Lower bounds from smaller clusters, for charges (−1, −1, −1, +4, −1) of masses (3, 2, 2, 1.5, 1)

Five point charges move in continuous three-dimensional space, with H = Σ pᵢ²/2mᵢ + Σᵢ<ⱼ qᵢqⱼ/rᵢⱼ and ħ = 1. Particles 1 to 5 have charges −1, −1, −1, +4, −1 and masses 3, 2, 2, 1.5, 1. E is the bottom of the spectrum, at zero total momentum, with identical particles symmetric in space. Labels such as 14 name groups of particles. Bound E by splitting H.

Bounds are rounded outwards (lower ones down, upper ones up). Gaps, and percentages of them, come from the printed numbers.

If H is split into pieces, E is at least the sum of their ground energies. An attraction −g/r with kinetic energy νk²/2, where the momentum k is conjugate to the separation, has the ground energy −g²/(2ν). An isolated pair has ν = 1/mᵢ + 1/mⱼ:
attracting pairs | g | ν | energy alone
14 | 4 | 1 | −8
24, 34 | 4 | 7/6 | −48/7
45 | 4 | 5/3 | −4.8

Drop the repulsions (12, 13, 15, 23, 25, 35) and divide each particle's kinetic energy equally among its attractions. Rounded down, the pairs get ν₁₄ = 0.5; ν₂₄ = ν₃₄ = 2/3; ν₄₅ = 7/6, so E ≥ −½[16/0.5 + 2 × 16/(2/3) + 16/(7/6)] ≥ −46.858. Better, particle 4 gives 0.5 to 14, 0.25 to 24 and 0.25 to 34. Then ν₁₄ = ν₂₄ = ν₃₄ = 2/3; ν₄₅ = 1, and E ≥ −½[3 × 16/(2/3) + 16/1] = −44.000.

At zero total momentum p₁ can be eliminated, and any combination Σcₙpₙ with cⱼ − cᵢ = 1 (and c₁ = 0) is conjugate to the separation of i and j. A semidefinite program picks
k₁₄ = 0.633p₂ + 0.633p₃ + p₄ + 0.613p₅, ν₁₄ = 0.827
k₂₄ = −0.724p₂ − 0.001p₃ + 0.276p₄ − 0.016p₅, ν₂₄ = 0.954
k₃₄ = −0.001p₂ − 0.724p₃ + 0.276p₄ − 0.016p₅, ν₃₄ = 0.954
k₄₅ = 0.001p₂ + 0.001p₃ − 0.139p₄ + 0.861p₅, ν₄₅ = 1.378
To three decimals, Σνk² is 0.831p₂² + 0.831p₃² + 0.999p₄² + 1.333p₅² + 0.666p₂·p₃ + 0.665p₂·p₄ + 0.666p₂·p₅ + 0.665p₃·p₄ + 0.666p₃·p₅ + 0.667p₄·p₅, and twice the kinetic energy is 0.833p₂² + 0.833p₃² + p₄² + 1.333p₅² + 0.667p₂·p₃ + 0.667p₂·p₄ + 0.667p₂·p₅ + 0.667p₃·p₄ + 0.667p₃·p₅ + 0.667p₄·p₅. Unrounded, the latter minus the former is positive semidefinite. So E ≥ −½[16/0.827 + 2 × 16/0.954 + 16/1.378] ≥ −32.251.

A triple can also keep part of a repulsion. Each takes a positive part of the kinetic form, which fixes its three ν (rounded here, with their shares of the isolated values; the rest of each is spent in triples that lack that pair). Its energy is at least inf (hφ)/φ for its Hamiltonian h and any φ > 0 (Barta). Here log φ is a polynomial of 255 terms in compactified distances, and Bernstein expansions verify the infimum. With optimized shares:
124 (and likewise 134): potential −1.6/r₁₄ − 1.64/r₂₄ + 1/r₁₂, with ν₁₄ = 0.3793 (38%), ν₂₄ = 0.4443 (38%), ν₁₂ = 0.1961 (24%). Its pair 14 alone would have −3.375, and the triple is above −4.5465.
145: potential −0.8/r₁₄ − 1.4/r₄₅ + 1/r₁₅, with ν₁₄ = 0.1876 (19%), ν₄₅ = 0.5161 (31%), ν₁₅ = 0.2776 (21%). Its pair 45 alone would have −1.899, and the triple is above −2.0520.
234: potential −1.48/r₂₄ − 1.48/r₃₄ + 1/r₂₃, with ν₂₄ = 0.4013 (34%), ν₃₄ = 0.4013 (34%), ν₂₃ = 0.2324 (23%). Its pair 24 alone would have −2.729, and the triple is above −3.6484.
245 (and likewise 345): potential −0.88/r₂₄ − 1.3/r₄₅ + 1/r₂₅, with ν₂₄ = 0.2444 (21%), ν₄₅ = 0.4941 (30%), ν₂₅ = 0.3069 (20%). Its pair 45 alone would have −1.710, and the triple is above −1.8443.
So E ≥ −2 × 4.5465 − 2.0520 − 3.6484 − 2 × 1.8443 ≥ −18.482.

From above, 300 correlated Gaussians give E ≤ −17.742, in ball arithmetic. Relative to that energy:
pieces | E ≥ | gap | seconds
pairs, equal shares | −46.858 | 164% | –
pairs, tuned shares | −44.000 | 148% | –
pairs, mixed momenta | −32.251 | 82% | 0.04
triples | −18.482 | 4.2% | 94
Thus −18.482 ≤ E ≤ −17.742, from the row for triples. Triples close 95% of the gap that pairs leave.

The rest is uncertified. The triples' own trial energies add up to −18.421, so up to about 8.2% of their gap comes from bounding them, and the rest from the splitting. With the repulsions dropped, the best triples would give about −31.8. In the Gaussian state the repulsion is 4.62 (12, 13), 1.24 (15), 2.00 (23) and 2.30 (25, 35), or 70% of the pairs' gap of 14.509. Each triple's mean in that state exceeds its bound. The last column is the loss, relative to |E|, of the best splitting without that triple and its copies.
triple | mean | excess, over all copies | loss without it
124 (×2) | −4.4014 | 0.2902 | 30%
145 | −1.9453 | 0.1067 | 8.6%
234 | −3.5109 | 0.1375 | 12%
245 (×2) | −1.7419 | 0.2048 | 17%

The relaxations' optimal ⟨1/r⟩, beside the Gaussian state's:
pairs | coupling | pairs' optimum | triples' optimum | Gaussians
12, 13 | +1 | dropped | 2.1 | 2.31
14 | −4 | 4.84 | 3.8 | 3.86
15 | +1 | dropped | 1.3 | 1.24
23 | +1 | dropped | 1.8 | 2.00
24, 34 | −4 | 4.19 | 3.1 | 3.07
25, 35 | +1 | dropped | 1.1 | 1.15
45 | −4 | 2.90 | 1.6 | 1.41